Energy bounds for the spin-½ transverse-field Ising chain with bonds from the substitution A → AB, B → AAA

An infinite chain has spins Sₙ of length ½ (ħ = 1). A bond of type A adds −SˣₙSˣₙ₊₁ to H, and one of type B adds −0.5 SˣₙSˣₙ₊₁. Each site adds −0.5 Sᶻₙ. The letters are those of the infinite word that A → AB, B → AAA generates. Bound the ground-state energy per site, e.

Bounds are rounded outwards (lower ones down, upper ones up). Gaps come from the printed bounds.

The word begins ABAAAABABABABAAAABAAAABA. The letter counts transform by [[1, 3], [1, 0]], with leading eigenvalue (1 + √13)/2, so A and B have frequencies (5 − √13)/2 and (−3 + √13)/2. Counting longer words in the substituted ones gives theirs likewise. Share each term equally among the windows of three spins that hold it. H is the sum of the windows' operators, so e is at least the mean of their lowest levels.

bonds | frequency | operator | lowest level
AA | 4 − √13 | −0.5 Sˣ₁Sˣ₂ − 0.5 Sˣ₂Sˣ₃ − (1/6) Sᶻ₁ − (1/6) Sᶻ₂ − (1/6) Sᶻ₃ | −0.3395
AB | (−3 + √13)/2 | −0.5 Sˣ₁Sˣ₂ − 0.25 Sˣ₂Sˣ₃ − (1/6) Sᶻ₁ − (1/6) Sᶻ₂ − (1/6) Sᶻ₃ | −0.3051
BA | (−3 + √13)/2 | −0.25 Sˣ₁Sˣ₂ − 0.5 Sˣ₂Sˣ₃ − (1/6) Sᶻ₁ − (1/6) Sᶻ₂ − (1/6) Sᶻ₃ | −0.3051

So e ≥ −0.3187.

On four spins equal shares give −0.3136. Shares may depend on the word, if they still add up along the chain. These optimized and rounded ones do better:

bonds | frequency | operator | lowest level
AAA | (8 − 2√13)/3 | −0.26 Sˣ₁Sˣ₂ − 0.48 Sˣ₂Sˣ₃ − 0.26 Sˣ₃Sˣ₄ − 0.04 Sᶻ₁ − 0.22 Sᶻ₂ − 0.2 Sᶻ₃ − 0.04 Sᶻ₄ | −0.3267
AAB | (4 − √13)/3 | −0.26 Sˣ₁Sˣ₂ − 0.6 Sˣ₂Sˣ₃ − 0.18 Sˣ₃Sˣ₄ − 0.04 Sᶻ₁ − 0.24 Sᶻ₂ − 0.32 Sᶻ₃ − 0.02 Sᶻ₄ | −0.3765
ABA | (−3 + √13)/2 | −0.14 Sˣ₁Sˣ₂ − 0.14 Sˣ₂Sˣ₃ − 0.14 Sˣ₃Sˣ₄ − 0.02 Sᶻ₁ − 0.12 Sᶻ₂ − 0.12 Sᶻ₃ − 0.02 Sᶻ₄ | −0.1640
BAA | (4 − √13)/3 | −0.18 Sˣ₁Sˣ₂ − 0.6 Sˣ₂Sˣ₃ − 0.26 Sˣ₃Sˣ₄ − 0.02 Sᶻ₁ − 0.32 Sᶻ₂ − 0.22 Sᶻ₃ − 0.04 Sᶻ₄ | −0.3694
BAB | (−17 + 5√13)/6 | −0.18 Sˣ₁Sˣ₂ − 0.72 Sˣ₂Sˣ₃ − 0.18 Sˣ₃Sˣ₄ − 0.02 Sᶻ₁ − 0.34 Sᶻ₂ − 0.34 Sᶻ₃ − 0.02 Sᶻ₄ | −0.4216

So e ≥ −0.3059.

From above, cut the chain into blocks in symmetrized ground states, so that cut bonds average to zero. For example, open blocks have ground energies −0.559 for A, −0.515 for B, −1.190 for AAA, −1.141 for AAB, −1.137 for ABA and −1.093 for BAB. Optimized cuts give e ≤ −0.276 for blocks of up to 2 spins, −0.287 for 4, −0.2960 for 6, −0.2961 for 8, −0.2976 for 10, −0.2981 for 12 and −0.2984 for 14. With up to six, the main blocks are AAAA (66% of the spins) and ABABA (34%). After 8 substitutions A and B become blocks of 725 and 942 spins that tile the chain with the frequencies of A and B. On them, matrix-product states of bond dimension 16 have energies of at most −217.65 and −282.38, so the mean energy over the mean length gives e ≤ −0.3000.

In the optimized lower bounds below, each window may pass to the next any operator on their common spins, which can beat the shares printed above. A gap is the distance to −0.3000, as a fraction of |e| ≈ 0.3000.

spins | words | equal shares | gap | optimized | gap | time
3 | 3 | −0.3187 | 6.2% | −0.312 | 4.0% | 0.1 s
4 | 5 | −0.3136 | 4.5% | −0.3058 | 1.9% | 0.2 s
5 | 7 | −0.311 | 3.7% | −0.3032 | 1.1% | 0.5 s
6 | 9 | −0.3089 | 3.0% | −0.30181 | 0.60% | 3 s

Hence −0.30181 ≤ e ≤ −0.3000. The lower bound comes from the optimized windows of six spins in this table, by a separate certificate that is not printed.